Delsarte–Yudin bounds for 12 particles on the sphere S³ with the dome-shaped repulsion max(0, 1 − (r/1.4)²)²

N = 12 classical particles lie on the unit sphere in ℝ⁴, and r is the chord between two. The energy E sums max(0, 1 − (r/1.4)²)² over all 66 pairs, and E₀ is its minimum. Particles may coincide.

Bounds are rounded outwards (lower ones down, upper ones up). Gaps and the slack on the trial come from the printed bounds.

Write max(0, 1 − (r/1.4)²)² as f(t), with t = x·y = 1 − r²/2. The zonal polynomials of S³ are P₁ = t, P₂ = (4t² − 1)/3, P₃ = 2t³ − t, P₄ = (16t⁴ − 12t² + 1)/5, P₅ = (16t⁵ − 16t³ + 3t)/3, … By the addition theorem, each structure factor S_k = 1 + (1/6) Σ_pairs P_k(t) is a sum of squares. For h = Σ c_k P_k,
E = 72 c₀ − 6 h(1) + Σ_pairs (f − h) + 6 Σ_(k≥1) c_k S_k,
so E₀ ≥ 72 c₀ − 6 h(1) if h ≤ f and c₁, c₂, … ≥ 0. Numerically f = 0.122 + 0.333 P₁ + 0.375 P₂ + 0.202 P₃ + 0.00630 P₄ − 0.0502 P₅ − 0.00411 P₆ + 0.0242 P₇ + … The negative P₅ term rules out h = f.

Linear programs find h, and interval arithmetic proves h ≤ f. The dual optimum (uncertified) gives a particle w partners at each contact point t, and its first negative S_k shows the least degree worth trying next. Up to degree 1 nothing beats h = 0 noticeably.
degree | t (w) with w ≥ 0.01 | f(t) | lower bound | next S_k ≤ −0.002 (k ≤ 20) | seconds
2 | −1 (1.9), 0.1 (9.1) | 0, 0.007 | 0.36 | S₃ = −1.8 | 0.08
3 | −0.668 (3.7), 0.199 (7.2), 1 (0.05) | 0, 0.033, 1 | 1.759 | S₇ = −0.13 | 0.07
7 | −0.683 (3.6), 0.183 (7.3), 1 (0.09) | 0, 0.028, 1 | 1.764 | – | 0.06

The best of 300 descents has, numerically, the same distances around every particle. Its pairs lie at t = −0.736 (×12), −0.528 (×12), 0.057 (×6), 0.207 (×12), 0.264 (×24), where f = 0, 0, 0.001413, 0.03655, 0.06210 (at the unrounded t). Its S_k start 0, 0.013, 0, 0.83, 2.6, 0.89, 0.089. Its verified energy gives 1.764 ≤ E₀ ≤ 1.938. Relative to the upper bound, the gap is 81% at degree 2, 9.2% at 3 and 9.0% at 7.

A short certificate is exactly
h = 0.10769 + 0.3269 P₁ + 0.3687 P₂ + 0.1967 P₃,
with h ≤ f proved on 12 subintervals. It has h(1) = 0.99999 against f(1) = 1, so E₀ ≥ 1.753. Its slack on the trial is 0.185. From unrounded values, S₂ supplies 15.6% of that. The table shares out the rest, assigning the trial's pairs to the nearest local minimum of f − h.
t | P₁, P₂, P₃ | f | h | pairs | share of slack
−0.668 | −0.668, 0.262, 0.072 | 0 | −0.00008 | 24 | 41.5%
0.199 | 0.199, −0.281, −0.183 | 0.03336 | 0.03327 | 42 | 42.9%
1 | 1, 1, 1 | 1.00000 | 0.99999 | 0 | 0%

The same h gives E₀ ≥ 0.053845N² − 0.499995N for every N.
N | lower | upper
10 | 0.384 | 0.672
11 | 1.015 | 1.338
12 | 1.753 | 1.938
13 | 2.599 | 2.911
14 | 3.553 | 4.026